Is (K⁺, K⁺, p̄) bound?

With rounded mass ratios and Coulomb forces alone, (K⁺, K⁺, p̄) has masses 1, 1 and 15/8 and charges 1, 1 and −1. In the 3D continuum (ħ = 1),
H = p₁²/2 + p₂²/2 + 4p₃²/15 + 1/r₁₂ − 1/r₁₃ − 1/r₂₃.
E is the bottom of the spectrum at zero total momentum, with no exchange symmetry imposed.

Final and intermediate bounds are rounded outwards (lower ones down, upper ones up), with their coefficients rounded in the safe direction and the limit on ε down. Percentages come from the printed numbers.

1. The threshold. The atom 13 has reduced mass 15/23 and energy −15/46, so binding means E < −15/46 ≈ −0.32609.

2. One exponential. Any state's mean energy bounds E from above. Put r₁₂ = x + y, r₁₃ = x + z, r₂₃ = y + z, with volume r₁₂r₁₃r₂₃ dx dy dz. For the weight exp(−αx − βy − γz), let Π = αβγ. In units of 1/Π³, the overlap (the integral of 1) is 2(α + β + γ)(αβ + αγ + βγ) − 4Π, and the integral of 1/r₁₂ is 2α²β² + (α + β + γ)Π. By parts, ψ = e^(−F) has ⟨p²⟩ = ⟨∇²F⟩/2. Between two exponentials with exponents a, b and a′, b′ at a particle, its p² gives (a + b)(a′ + b′) − (ab′ + a′b)(1 − cos θ), with θ the angle there, and the integral of 1 − cos θ₁ is 4α²(β + γ). Take ψ = exp(−r₁₃/2 − 6r₂₃).
ψ² has (α, β, γ) = (1, 12, 13), Π = 156 and overlap 2·26·181 − 4·156 = 8788. 1/r₁₂ gives 2·12² + 4056 = 4344, 1/r₁₃ gives 2·13² + 4056 = 4394 and 1/r₂₃ gives 2·156² + 4056 = 52728.
Then p₁² gives (1/2)·4394 = 2197, p₂² gives 6·52728 = 316368 and p₃² gives (1/2)·4394 + 6·52728 = 318565. The kinetic energy is (1/2)·2197 + (1/2)·316368 + (4/15)·318565 = 1465399/6 and the net attraction is −4344 + 4394 + 52728 = 52778.
Multiplying the exponents by λ gives ⟨H⟩ ≤ 27.7917λ² − 6.00568λ. At λ ≈ 0.1080, E ≤ −6.00568²/(4·27.7917) ≤ −0.32445. That is 0.50% above −15/46.

3. Two exponentials. Take ψ = φ + χ, with φ = exp(r₁₂ − 14r₁₃ − 5r₂₃) and χ = exp(r₁₂ − 5r₁₃ − 14r₂₃).
φ² has (α, β, γ) = (26, 8, 38), Π = 7904 and overlap 2·72·1500 − 4·7904 = 184384. 1/r₁₂ gives 2·208² + 569088 = 655616, 1/r₁₃ gives 2·988² + 569088 = 2521376 and 1/r₂₃ gives 2·304² + 569088 = 753920.
Then p₁² gives −655616 + 14·2521376 = 34643648, p₂² gives −655616 + 5·753920 = 3113984 and p₃² gives 14·2521376 + 5·753920 = 39068864. The kinetic energy is (1/2)·34643648 + (1/2)·3113984 + (4/15)·39068864 = 439457696/15 and the net attraction is −655616 + 2521376 + 753920 = 2619680.
φχ has (α, β, γ) = (17, 17, 38), Π = 10982 and overlap 2·72·1581 − 4·10982 = 183736. 1/r₁₂ gives 2·289² + 790704 = 957746, 1/r₁₃ gives 2·646² + 790704 = 1625336 and 1/r₂₃ gives 2·646² + 790704 = 1625336. The three 1 − cos θ give 63580, 63580 and 196384.
Then p₁² gives 52·183736 + 19·63580 = 10762292, p₂² gives 52·183736 + 19·63580 = 10762292 and p₃² gives 361·183736 − 221·196384 = 22927832. The kinetic energy is (1/2)·10762292 + (1/2)·10762292 + (4/15)·22927832 = 253145708/15 and the net attraction is −957746 + 1625336 + 1625336 = 2292926.
χ² mirrors φ², so φχ counts with the relative weight (208/289)³ ≈ 0.3728177. The sums are about 252884 for the norm, 35589000 for the kinetic energy and 3474520 for the attraction.
Multiplying the exponents by λ gives ⟨H⟩ ≤ 140.733λ² − 13.7395λ. At λ ≈ 0.04881, E ≤ −13.7395²/(4·140.733) ≤ −0.33534.

Result: E ≤ −0.33534. The system is bound by at least 0.33534 − 15/46 ≥ 0.00925, or about 2.8% of the atom's binding energy, which step 2's state missed. A large basis gives −0.34081 (uncertified), so the proof finds about 63% of the binding.
Step 3's state has ⟨1/r₁₂⟩ ≤ 0.196, ⟨1/r₁₃⟩ ≈ 0.433 and ⟨1/r₂₃⟩ ≈ 0.433. So it stays below −15/46 while the coefficient of 1/r₁₂ is under 1 + 0.00925/0.196 ≥ 1.047. Its symmetry also makes ⟨H⟩ the same for the inverse masses 1 ± ε, whose threshold is −(1/2)/(23/15 − ε). Since 23/15 − (1/2)/0.33534 > 0.042, those bind for all ε ≤ 0.042.